Quantum free energy of scalar vibrations on the square–hexagon–dodecagon lattice at T = 1/2

The infinite square–hexagon–dodecagon lattice has sites A to L in each cell (r₁,r₂). The bonds are A–B, A–C, A–L(0,−1), B–D, B–K(1,−1), C–D, C–E, D–F, E–G, E–H, F–I, F–J, G–J(−1,0), G–K, H–I, H–K, I–L, J–L and their translates, where a bare letter means cell 0. Each site has one displacement u, with mass 4 on A and 1 on B, C, D, E, F, G, H, I, J, K, L and a pinning energy (1/2)u². Bonds have energy ½κ(u − u′)², with κ = 1 on every bond. With ħ and Boltzmann's constant 1, bound W, the excess of the quantum over the classical free energy per mode.

Bounds are rounded outwards (lower ones down, upper ones up), and the gaps between them come from the printed numbers.

W is the mean of g = T ln(sinh y/y), y = √x, over the eigenvalues x = ω² of D, the matrix of force constants with each row divided by the mass of its site. As a sum of T ln(1 + x/ν²) over Matsubara frequencies ν, g(x) has derivatives of alternating sign. The largest absolute row sum of D is 7, so x ≤ 7, and pinning gives x ≥ 1/4.

Site A has three springs to mass 1, so Dᵢᵢ = 1 and (D²)ᵢᵢ = 1² + 3×1/4 = 7/4.
Each of the three sites B, C and L has one spring to mass 4 and two springs to mass 1, so Dᵢᵢ = 4 and (D²)ᵢᵢ = 4² + 1/4 + 2×1 = 73/4.
Each of the eight sites D, E, F, G, H, I, J and K has three springs to mass 1, so Dᵢᵢ = 4 and (D²)ᵢᵢ = 4² + 3×1 = 19.

For k = 0, 1, …, the moments mₖ = ⟨xᵏ⟩ begin 1, 15/4, 139/8, 1435/16, 15795/32, 181375/64, 2145807/128, 25948707/256. The means of (7 − x)xᵏ begin 13/4, 71/8, 511/16, 4295/32, 39755/64, 393443/128. Those of (x − 1/4)xᵏ begin 7/2, 263/16, 2731/32, 30155/64, 346955/128, 4110239/256, and with both factors 129/16, 951/32, 8079/64, 75215/128.

A Gauss, Radau or Lobatto rule replaces the spectrum by a few weighted nodes with the same moments up to order K, fixing none, one or both ends of x's range as nodes. The others are the roots of a polynomial that is orthogonal under the weight which vanishes at those ends. The rule integrates a Hermite interpolant of g, whose remainder has one sign, so rules with a node at 1/4 give lower bounds and the others upper bounds.
K = 1: Lobatto gives (13/27) g(1/4) + (14/27) g(7) ≈ 0.0099 + 0.2527, so W ≥ 0.262.
   Gauss gives g(15/4), so W ≤ 0.281.
K = 2: Radau gives (53/249) g(1/4) + (196/249) g(263/56) ≈ 0.0044 + 0.2705, so W ≥ 0.2749.
   Radau gives (169/222) g(71/26) + (53/222) g(7) ≈ 0.15974 + 0.11634, so W ≤ 0.2761.
K = 3: Lobatto gives (712/5319) g(1/4) + 0.70805 g(317/86) + (811/5130) g(7) ≈ 0.002766 + 0.195688 + 0.077037, so W ≥ 0.27549.
   Gauss, from the roots of 106x² − 785x + 1102, gives 0.487046 g(1.88219) + 0.512954 g(5.52347) ≈ 0.072102 + 0.203495, so W ≤ 0.27560.
K = 4: Radau, from the roots of 4866x² − 42029x + 78734, gives 0.08277 g(1/4) + 0.532390 g(2.74695) + 0.384844 g(5.89033) ≈ 0.001710 + 0.112329 + 0.161513, so W ≥ 0.275552.
   Radau, from the roots of 534x² − 3259x + 3652, gives 0.3543648 g(1.479019) + 0.5444218 g(4.623977) + (709/7005) g(7) ≈ 0.0417049 + 0.1845363 + 0.0493214, so W ≤ 0.275563.

Gaps are relative to the last row's midpoint, W ≈ 0.276.
K | W ≥ | W ≤ | gap/W
5 | 0.2755574 | 0.2755585 | 0.00040%
6 | 0.27555803 | 0.27555814 | 4.0×10⁻⁵%
These rules and 20 exact moments took 0.3 s. The Wigner–Kirkwood series begins 5/16 − 139/2880 + 41/2592 − 117/17920 ≈ 0.2735. At K = 6, knowing only x ≤ 14 gives W ≤ 0.27555824, and having no ceiling W ≤ 0.27555847, which multiply the gap by 1.9 and 4.0. A floor of 0 in place of 1/4 gives W ≥ 0.27555801, which multiplies it by 1.2.

The derivatives of √x and ln x alternate too, so the K = 6 rules put the zero-point energy per mode at 0.9321 ≤ ⟨ω⟩/2 ≤ 0.9334. Applied to T ln(2 sinh y), which includes the classical T ln(ω/T), they give the whole free energy per mode, 0.9072 ≤ f ≤ 0.9115.